Ising triangular-lattice fragment of five spins with a mode that reaches one spin

With Pauli matrices X, Y, Z, and no cut-off on the quanta, whose energy is the unit,
H = h + a†a + gV(a + a†), g = 1,
h = X₁ + X₂ + X₃ + X₄ + X₅ + 0.5(Z₁Z₂ + Z₂Z₃ + Z₂Z₄ + Z₂Z₅ + Z₃Z₄ + Z₄Z₅),
V = X₂.
Enclose the lowest energy E.

Bounds are rounded outwards (lower ones down, upper ones up). Gaps come from the printed numbers.

h has the lowest level −5.310. With |A|² = A†A, dropping |a + gV|² leaves h − V² ≥ −6.310, where
V² = 1.
The bound ignores the commutators
C = [h, V] = i(Z₁Y₂ + Y₂Z₃ + Y₂Z₄ + Y₂Z₅),
D = [V, C] = −2(Z₁Z₂ + Z₂Z₃ + Z₂Z₄ + Z₂Z₅),
C†C = 4 + 2(Z₁Z₃ + Z₁Z₄ + Z₁Z₅ + Z₃Z₄ + Z₃Z₅ + Z₄Z₅).

Eigenstates have ⟨[H, Va]⟩ = ⟨(C − V)a − gV²⟩ = 0. Adding cg times this and its adjoint turns the square into |a + g(1 − c)V − gcC|², and leaves h − g²[(1 + c²)V² − c(1 − c)D + c²C†C]. Its lowest level, a lower bound on E for any c, is at least −6.273 at c = 0.03, −6.257 at 0.05, −6.245 at 0.1, −6.269 at 0.15 and −6.326 at 0.2 (near the best of eleven values tried, 20 ms in all). For c = 0.1 the operator is
h − 1.01V² + 0.09D − 0.01C†C = −1.05 + X₁ + X₂ + X₃ + X₄ + X₅ + 0.32(Z₁Z₂ + Z₂Z₃ + Z₂Z₄ + Z₂Z₅) − 0.02(Z₁Z₃ + Z₁Z₄ + Z₁Z₅ + Z₃Z₅) + 0.48(Z₃Z₄ + Z₄Z₅).

The adiabatic bound works with the coordinate q = (a + a†)/2 instead. The zero-point energy of an oscillator of frequency κ gives a†a ≥ (1 − κ²)q² − (1 − κ)/2, and what is left can be minimized at each q. The lowest level of h + 2qV is concave in q, so it lies above its chords, and its slope is at most 2 in size. At q = −1.2, −1, …, 1.2 it is at least −5.682, −5.31, −4.95, −4.611, −4.611, −4.95, −5.31, −5.682, −6.061, −6.445, −6.832, −7.222, −7.613. With κ = 0.25 the worst piece is −5.267 − 1.955q + 0.9375q² − 0.375, at q ≈ 1.043, so E ≥ −6.662. A finer and wider grid gives −6.661 at κ = 0.25, and a coherent state at q = 1 gives E ≤ −6.221.

Ritz gives −5.878 with 1 quantum, −6.102 with 2, −6.2181 with 4 and −6.2279997 with 8. From below, E ≥ x if every 32×32 pivot Fₙ = h + n − x − (n + 1)g²VFₙ₊₁⁻¹V is positive, where a completed square shows Fₙ ≥ n/2 for large n. With that and Ritz at 19 quanta, E is in [−6.2280061, −6.2280060] (70 ms). Relative to the shift from h's level (≈ 0.918) the gaps are 8.9% (square), 1.9% (commutator) and 47% (adiabatic).

uncertified means | h | D | C†C
lowest level at c = 0 | −5.31 | 1.51 | 3.81
at c = 0.1 | −5.29 | 0.98 | 3.52
Ritz state, with ⟨a†a⟩ ≈ 0.94 | −5.27 | 0.85 | 3.49

As g varies, with the lower bounds on the left:
g | square | commutator (c) | adiabatic (κ) | E | coherent state
0.25 | −5.373 | −5.367 (0.1) | −5.558 (0.75) | [−5.365, −5.364] | −5.362
0.5 | −5.560 | −5.540 (0.1) | −5.849 (0.55) | [−5.532, −5.531] | −5.526
0.75 | −5.873 | −5.830 (0.1) | −6.209 (0.35) | [−5.817, −5.816] | −5.809
1 | −6.310 | −6.245 (0.1) | −6.661 (0.25) | [−6.229, −6.228] | −6.221
1.5 | −7.560 | −7.460 (0.05) | −7.908 (0.1) | [−7.439, −7.438] | −7.435
2 | −9.310 | −9.178 (0.05) | −9.650 (0.05) | [−9.167, −9.166] | −9.164